Choosing moments to bound the energy of a seven-site cluster with 16 bonds in the attractive Hubbard model

The seven sites have one orbital each, and the 16 bonds are 1–2–…–7, 1–3, 1–4, 1–5, 1–6, 1–7, 2–5, 2–7, 3–6, 4–7 and 5–7. The Hamiltonian is H = −t Σ hᵢⱼ + U Σ nᵢ↑nᵢ↓, where hᵢⱼ = Σσ (c†ᵢσ cⱼσ + h.c.) hops along a bond. Here t = 1 and U = −4, so energies are in units of t.

E₀ is the lowest energy of this finite lattice model with eight electrons. Which of 10 families of constraints raise a lower bound on it most cheaply?

Bounds are rounded outwards (lower ones down, upper ones up). Unless stated otherwise, gaps and percentages come from the printed numbers.

The one-electron levels are −4.663, −0.363, 0 (twice), 1, 1.300 and 2.726, so eight free electrons close a shell below a gap of 1.000, at a total of −10.05. With the interaction, the best determinant found gives E₀ ≤ −21.3347, and a Lanczos vector of spin 0 over 1225 determinants gives E₀ ≤ −21.8905. Their difference, 0.5558, serves as the correlation energy.

A ground state makes the matrix ⟨A†B⟩ positive semidefinite for A, B in any list of operators, and has ⟨A†(Σnᵢ − 8)⟩ = 0, so the least ⟨H⟩ under these conditions is a lower bound. The first list has 1, cᵢσ, nᵢ, nᵢ↑nᵢ↓, cᵢ↑cᵢ↓, the spins Sᵢ and their adjoints. Averaging over spin rotations and the 12 permutations of the sites that preserve H leaves 62 unknown moments, and the bound is −26.0526, which up to rounding is the free value plus U for four pairs. No state has the optimal moments found. They make site 5 empty, single and double with probabilities p₀ = 0.642, p₁ = 0.000 and p₂ = 0.358, for which Cauchy–Schwarz limits √(⟨h₁₅⟩² + ⟨h₂₅⟩² + ⟨h₄₅⟩² + ⟨h₅₆⟩² + ⟨h₅₇⟩²) to √(8p₁)(√p₀ + √p₂) = 0.00, yet they have √(0.533² + 0.468² + 0.468² + 0.468² + 1.431²) = 1.73.

At site 2 the equations of motion are
  [c₂↑, H] = −c₁↑ − c₃↑ − c₅↑ − c₇↑ − 4n₂↓c₂↑,
  [n₂↓c₂↑, H] = −4n₂↓c₂↑ − (n₂↓c₁↑ − S⁻₂c₁↓ + c†₁↓c₂↑c₂↓) − (n₂↓c₃↑ − S⁻₂c₃↓ + c†₃↓c₂↑c₂↓) − (n₂↓c₅↑ − S⁻₂c₅↓ + c†₅↓c₂↑c₂↓) − (n₂↓c₇↑ − S⁻₂c₇↓ + c†₇↓c₂↑c₂↓).
They suggest some of these 10 candidates, each taken together with adjoints, spin-rotated images and i ↔ j:
- Hubbard operators: nᵢ↓cᵢ↑ on the 7 sites
- bond hops: c†ᵢσ cⱼσ′ on the 16 bonds
- charge-dressed electrons: nᵢcⱼ↑ on the 16 bonds
- pair-dressed holes: c†ⱼ↓cᵢ↑cᵢ↓ on the 16 bonds
- electron triples: cᵢ↑cᵢ↓cⱼ↑ on the 16 bonds
- exchange operators: Sᵢ·Sⱼ on the 16 bonds
- distant spin dressings: Sᶻᵢcₖ↑ + S⁻ᵢcₖ↓ on the 5 pairs i, k two bonds apart
- distant pair dressings: c†ₖ↓cᵢ↑cᵢ↓ on the 5 pairs i, k two bonds apart
- two-site density matrices: ρ ⪰ 0 on the 16 bonds
- three-site density matrices: ρ ⪰ 0 on the 33 connected triples

Each round tries every candidate left. The table gives the share of the remaining gap that it closes, and in brackets the moments that it adds. Of those that close at least 2% and a third of the round's largest share, the best per added moment is kept. A row ends when its family is kept. We stop after six rounds. Figures for sets whose bounds aren't printed use unrounded values.

candidate | round 1 | round 2 | round 3 | round 4 | round 5 | round 6
Hubbard operators | 87% (22)
bond hops | 76% (115) | 22% (104) | 12% (104) | 30% (72) | 35% (70) | 22% (62)
charge-dressed electrons | 14% (118) | 58% (116) | 52% (116)
pair-dressed holes | 0% (112) | 31% (134) | 30% (134) | 71% (170) | 72% (161) | 65% (178)
electron triples | 0% (132) | 0% (120) | 0% (120) | <0.1% (90) | 0.2% (69) | 1% (69)
exchange operators | 0% (51) | 0% (51) | 0% (51) | 0% (51) | 0% (51) | 0% (50)
distant spin dressings | 30% (23) | 14% (27) | 13% (27) | 29% (64) | 46% (66)
distant pair dressings | 0% (21) | 14% (28) | 12% (28) | 35% (65)
two-site density matrices | 39% (17) | 24% (0)
three-site density matrices | 73% (504) | 64% (482) | 53% (482) | 50% (397) | 46% (371) | 28% (345)

round | added | moments | largest block | seconds for the kept set | E₀ ≥ | gap/correlation energy
1 | Hubbard operators | 84 | 10 | 0.06 | −22.4424 | 99%
2 | two-site density matrices | 84 | 10 | 0.1 | −22.3112 | 76%
3 | charge-dressed electrons | 200 | 26 | 0.2 | −22.0938 | 37%
4 | distant pair dressings | 265 | 31 | 0.2 | −22.0229 | 24%
5 | distant spin dressings | 331 | 36 | 0.3 | −21.9617 | 13%
6 | pair-dressed holes | 509 | 53 | 0.7 | −21.9156 | 4.5%

The pair-dressed holes work together with the Hubbard operators: they raise the bound by under 0.001 in round 1, but by 0.170 in round 2. Once the Hubbard operators are in, the gain from bond hops falls from 3.148 to 0.123. Leaving one family out of the final set multiplies its gap by 41 (Hubbard operators), 1.01 (two-site density matrices), 7.0 (charge-dressed electrons), 1.88 (distant pair dressings), 1.49 (distant spin dressings) and 2.8 (pair-dressed holes).

Here are some uncertified moments of the optima found, beside the symmetry-averaged trial state's.

moment | round 1 | round 2 | round 6 | trial state
⟨n₁⟩ | 0.460 | 0.480 | 0.345 | 0.331
⟨n₂⟩ | 1.427 | 1.476 | 1.609 | 1.616
⟨n₃⟩ | 1.481 | 1.461 | 1.556 | 1.579
⟨n₅⟩ | 0.889 | 0.816 | 0.635 | 0.621
⟨n₁↑n₁↓⟩ | 0.132 | 0.142 | 0.065 | 0.056
⟨n₂↑n₂↓⟩ | 0.641 | 0.660 | 0.706 | 0.707
⟨n₃↑n₃↓⟩ | 0.651 | 0.644 | 0.683 | 0.693
⟨n₅↑n₅↓⟩ | 0.361 | 0.308 | 0.193 | 0.183
⟨h₁₂⟩ | 0.558 | 0.559 | 0.560 | 0.563
⟨h₁₃⟩ | 0.609 | 0.626 | 0.547 | 0.533
⟨h₁₅⟩ | 0.523 | 0.508 | 0.551 | 0.557
⟨h₂₃⟩ | 0.537 | 0.537 | 0.495 | 0.491
⟨h₂₅⟩ | 0.508 | 0.497 | 0.520 | 0.526

The mean occupations per one-electron orbital, each rounded on its own, are:

level | round 1 | round 2 | round 6 | trial state
−4.663 | 1.978 | 1.977 | 1.943 | 1.942
−0.363 | 1.784 | 1.771 | 1.767 | 1.778
0.000 | 1.697 | 1.757 | 1.926 | 1.936
1.000 | 0.519 | 0.379 | 0.148 | 0.130
1.300 | 0.181 | 0.195 | 0.100 | 0.091
2.726 | 0.142 | 0.164 | 0.189 | 0.186

With the multipliers checked in interval arithmetic, the families kept give −21.9156 ≤ E₀ ≤ −21.8905. For other values of U, here is the bracket with the first list and Hubbard operators, and the share of it that one more family closes.

U | −8 | −2 | 1 | 2 | 4 | 8 | 16
E₀ ≤ | −35.725 | −15.681 | −7.501 | −5.158 | −1.917 | 2.897 | 11.303
E₀ ≥ | −36.750 | −15.861 | −7.602 | −5.797 | −3.252 | 1.261 | 9.716
bond hops | 10% | 32% | 53% | 28% | 12% | 6% | 4%
charge-dressed electrons | 60% | 64% | 60% | 24% | 20% | 22% | 29%
pair-dressed holes | 27% | 29% | 18% | 11% | 4% | 3% | 2%
electron triples | 0% | 0% | 0% | 0% | 2% | 5% | 11%
exchange operators | 0% | 0% | 0% | 0% | 0% | 0% | 0%
distant spin dressings | 9% | 27% | 40% | 26% | 27% | 25% | 21%
distant pair dressings | 8% | 21% | 5% | 1% | 2% | 2% | 1%
two-site density matrices | 27% | 20% | 8% | 19% | 24% | 26% | 35%
three-site density matrices | 66% | 60% | 56% | 57% | 50% | 49% | 56%